Bounds at every coupling for a quadratic-plus-quartic potential in two dimensions

A particle in two dimensions has H = −∇² + V with V = 2r² + gr⁴ (ħ²/2m = 1). E₀ is its lowest energy. Enclose E₀ for every g > 0 between two values of a single function.

Bounds are rounded outwards (lower ones down, upper ones up). Percentage gaps come from the rounded numbers as printed.

The ground state has no node, so work among radial states. Here ∇²ψ = ψ″ + ψ′/r, with weight r.

With s = √⟨r²⟩, the uncertainty principle puts the kinetic energy at or above 1/s², and ⟨r⁴⟩ ≥ s⁴. So E₀ ≥ ε(g), the minimum of Φ(s) = gs⁴ + 2s² + 1/s². Setting Φ′ = 0 gives
  g = 1/(2s⁶) − 1/s² and ε = s² + 3/(2s²)
which is the global minimum, as Φ(t) − ε = (t² − s²)²[1/s⁴ + gt²]/t².

The state ψ = e^(−ar²/2) with a = 1/s² saturates the first inequality, but has ⟨r⁴⟩ = 2/a² = 2s⁴. So ε(g) ≤ E₀ ≤ ε(2g), and as g → ∞ the ratio of the bounds tends to 2^(1/3) ≈ 1.26. At g = 1/10, 1 and 10, Φ is least near s = 0.8271, 0.7518 and 0.5813, and at 2 times those couplings near 0.8151, 0.7071 and 0.5260.

At three couplings, the last bounds on E₀ and their gap as a share of the kinetic energy are
g | lower | upper | numerical (uncertified) | kinetic energy (uncertified) | gap
1/10 | 2.876 | 2.923 | 2.922 | 1.50 | 3.1%
1 | 3.219 | 3.500 | 3.487 | 1.99 | 14%
10 | 4.77 | 5.70 | 5.64 | 3.57 | 26%